A particle in a wavy disc with the harmonic 3

A hard wall follows (1.25ρ cos t, ρ sin t), with ρ = 1 + 0.05 cos 3t. Bound the lowest eigenvalue λ of the continuum −∇² inside.

Bounds, including those on the sums u and v, are rounded outwards (lower ones down, upper ones up). Percentages come from the printed bounds.

The area is 1.2515625π, so Faber–Krahn gives λ ≥ 4.620. In polar coordinates, these two sums solve −∇²ψ = k²ψ exactly, for k = 2.17 and 2.2:

u = J₀(2.17r) − 0.04 J₁(2.17r) cos θ + 0.32 J₂(2.17r) cos 2θ + 0.29 J₃(2.17r) cos 3θ
v = J₀(2.2r) − 0.04 J₁(2.2r) cos θ + 0.31 J₂(2.2r) cos 2θ + 0.28 J₃(2.2r) cos 3θ

Along the part of the wall that symmetry doesn't repeat, with each term rounded to four decimals and left out if that gives zero:

t | r, θ | u on the wall | v on the wall
0° | 1.313, 0.0° | −0.2044 − 0.0157 + 0.1538 + 0.0817 = 0.0154 | −0.2196 − 0.0152 + 0.1496 + 0.0809 = −0.0043
15° | 1.278, 12.1° | −0.1744 − 0.0164 + 0.1389 + 0.0626 = 0.0107 | −0.1902 − 0.0159 + 0.1353 + 0.0621 = −0.0087
30° | 1.192, 24.8° | −0.0909 − 0.0172 + 0.0949 + 0.0182 = 0.0050 | −0.1077 − 0.0169 + 0.0928 + 0.0181 = −0.0137
45° | 1.092, 38.7° | 0.0185 − 0.0164 + 0.0299 − 0.0245 = 0.0075 | 0.0014 − 0.0162 + 0.0294 − 0.0243 = −0.0097
60° | 1.015, 54.2° | 0.1094 − 0.0130 − 0.0399 − 0.0450 = 0.0115 | 0.0926 − 0.0129 − 0.0392 − 0.0449 = −0.0044
75° | 0.983, 71.5° | 0.1483 − 0.0072 − 0.0974 − 0.0360 = 0.0077 | 0.1317 − 0.0071 − 0.0959 − 0.0360 = −0.0073
90° | 1.000, 90.0° | 0.1271 − 0.1245 = 0.0026 | 0.1104 − 0.1225 = −0.0121
105° | 1.055, 108.5° | 0.0617 + 0.0069 − 0.1052 + 0.0426 = 0.0060 | 0.0446 + 0.0068 − 0.1033 + 0.0424 = −0.0095
120° | 1.121, 125.8° | −0.0148 + 0.0120 − 0.0440 + 0.0565 = 0.0097 | −0.0319 + 0.0118 − 0.0431 + 0.0562 = −0.0070
135° | 1.172, 141.3° | −0.0696 + 0.0152 + 0.0317 + 0.0285 = 0.0058 | −0.0865 + 0.0149 + 0.0311 + 0.0284 = −0.0121
150° | 1.192, 155.2° | −0.0909 + 0.0172 + 0.0949 − 0.0182 = 0.0030 | −0.1077 + 0.0169 + 0.0928 − 0.0181 = −0.0161
165° | 1.191, 167.9° | −0.0896 + 0.0186 + 0.1334 − 0.0543 = 0.0081 | −0.1064 + 0.0182 + 0.1305 − 0.0540 = −0.0117
180° | 1.188, 180.0° | −0.0858 + 0.0191 + 0.1460 − 0.0670 = 0.0123 | −0.1027 + 0.0187 + 0.1427 − 0.0665 = −0.0078

A fine grid with a bound on the second derivative proves u ≥ 0.0025 and v ≤ −0.0042 on the whole wall. As v(0) = 1, a nodal domain of v lies inside, so λ ≤ 2.2² = 4.84. If u were negative somewhere inside, that nodal domain would have the level 2.17², and so by Faber–Krahn an area of at least 1.228π. For r ≤ 0.2, |Jₘ(x)| ≤ (x/2)ᵐ/m! gives u ≥ J₀(0.434) − 0.017 > 0. The remaining area 1.2115625π is too small. So u is positive, and by Barta λ ≥ 2.17² = 4.7089. Linear programs for the coefficients, which must leave a margin for the gaps in the grid, give:

highest order | lower | upper | gap/upper | time
0 | 3.35 | 6.00 | 44% | 0.2 s
1 | 3.68 | 5.79 | 36% | 0.3 s
2 | 4.32 | 5.21 | 17% | 0.4 s
4 | 4.734 | 4.797 | 1.3% | 0.4 s
7 | 4.7609 | 4.7692 | 0.17% | 0.5 s
11 | 4.7643 | 4.7658 | 0.031% | 0.7 s

The best lower bound, 4.7643, beats Faber–Krahn by 3.1%.